How a potential on Si′ polarizes the rest of HSiSi⁻

HSiSi⁻ is linear, in the order H–Si–Si′ along z. It has Si–H = 1.52 Å and Si–Si′ = 2.08 Å. Ĥ is the Coulomb Hamiltonian of 10 electrons (20 more are frozen) in 9 orbitals: 7σ² 8σ² 9σ² 3π⁴ of Hartree–Fock (RHF) in aug-cc-pVDZ, and the 4 virtual combinations closest to the STO-3G space. Its rounded integrals define a finite-basis problem, not the continuum one. Energies are in Eh, with totals counted from E(RHF) = −578.363 Eh. The Fock levels are 7σ −0.509 (54% on Si), 8σ −0.376 (35% on H), 9σ −0.165 (68% on Si′), 3π −0.076 (56% on Si), 4π 0.389 (56% on Si′), 10σ 0.427 (38% on Si′) and 11σ 0.849 (55% on Si). Percentages are uncertified weights of orbitals on atoms and, below, of vectors in excitations i → a of the RHF determinant (only the largest are listed).

ψ is the lowest of 1436 ¹A₁ states (in C₂v), with energy E₀. Let O_b be the number of valence electrons on atom b, in Löwdin-orthogonalized projections of the valence STO-3G functions. Adding −εO_a to Ĥ, where a is Si′, changes ⟨O_b⟩ by εR_b to first order. Bound R_b, first when b is H. Bounds are rounded outwards. Widths are taken from the printed bounds; other table entries, intermediate steps and diagnostics use unrounded values.

As an exception, the self-response's ratio to the uncoupled one comes from the printed numbers. Its range is rounded outwards.

R_b = 2⟨f|K⁻¹|g⟩, where K = Ĥ − E₀, and f and g are the parts of O_aψ and O_bψ orthogonal to ψ. An untimed diagonalization, then verified, supplies ψ and the gap in K ⪰ Δ for each symmetry in which f has a part:
symmetry | states | lowest state | Δ | f consists of | ‖f‖ | ‖g‖ | ⟨f, g⟩
¹A₁ | 1435 | 95% 3π → 4π | 0.239 | 54% 3π → 4π and 11% 7σ → 11σ | 0.9122 | 0.6222 | −0.0301

For any x and y, with residuals r = f − Kx and s = g − Ky, J = ⟨f, y⟩ + ⟨x, s⟩ is off by ⟨r|K⁻¹|s⟩. As ‖2K⁻¹ − 1/Δ‖ ≤ 1/Δ, R_b lies in 2J + (⟨r, s⟩ ± ‖r‖‖s‖)/Δ (Barnsley–Robinson). With x = y = 0 this is (−0.03005 ± 0.9122×0.6222)/0.239 ≈ [−2.51, 2.25]. Taking x = f/ω, with f's mean excitation energy ω = 0.597, and y likewise, gives −0.2071 + (−0.007241 ± 0.3738×0.1765)/0.239 ≈ [−0.52, 0.04]. Later rows make J stationary in larger spaces: the span of O_cψ over all atoms c, or excitations of the determinant. Widths are relative to the uncertified R_b = −0.204.
x and y | dimension | ms | 2J | centre shift | ± | R_b | relative width | R_a
x = y = 0 | 0 | 5 | 0 | −0.126 | 2.375 | [−2.51, 2.25] | 2330% | [0.00, 6.97]
x ∝ f, y ∝ g | 1 | 9 | −0.207 | −0.03 | 0.276 | [−0.52, 0.04] | 275% | [2.78, 3.96]
span of all O_cψ | 2 | 13 | −0.207 | −0.068 | 0.271 | [−0.55, 0.00] | 270% | [2.79, 3.96]
singles | 8 | 27 | −0.161 | −0.056 | 1.249 | [−1.47, 1.04] | 1230% | [2.17, 7.43]
up to doubles | 77 | 34 | −0.172 | −0.005 | 1.111 | [−1.29, 0.94] | 1090% | [2.23, 7.13]
up to triples | 297 | 18 | −0.2 | −0.008 | 0.173 | [−0.39, −0.03] | 176% | [3.09, 4.10]
up to quadruples | 750 | 38 | −0.205 | 0.013 | 0.097 | [−0.29, −0.09] | 98% | [3.14, 3.73]
up to quintuples | 1162 | 72 | −0.2042 | 0.0004 | 0.0069 | [−0.211, −0.196] | 7.4% | [3.209, 3.258]

2J is no bound off the diagonal: it is too high in the row 'singles' and too low in 'x ∝ f, y ∝ g'. The 2 vectors made from the correlated ψ give an interval 4.1 times narrower than the 77 excitations of the determinant.

For all atoms, beside the uncertified sum over uncoupled RHF orbitals:
b | bonds from Si′ | ⟨f, g⟩ | uncoupled | x ∝ f, y ∝ g | span of all O_cψ | up to quintuples | first of all the trial spaces to fix the sign
Si′ | 0 | 0.8321 | 5.338 | [2.78, 3.96] | [2.79, 3.96] | [3.209, 3.258] | x ∝ f, y ∝ g
Si | 1 | −0.8021 | −5.156 | [−3.65, −2.48] | [−3.68, −2.52] | [−3.056, −3.004] | x ∝ f, y ∝ g
H | 2 | −0.0301 | −0.182 | [−0.52, 0.04] | [−0.55, 0.00] | [−0.211, −0.196] | up to triples

Alternation of the sign with the number of bonds provably fails at H. By the best bounds on R_a, the self-response is 0.60 to 0.62 times the uncoupled one.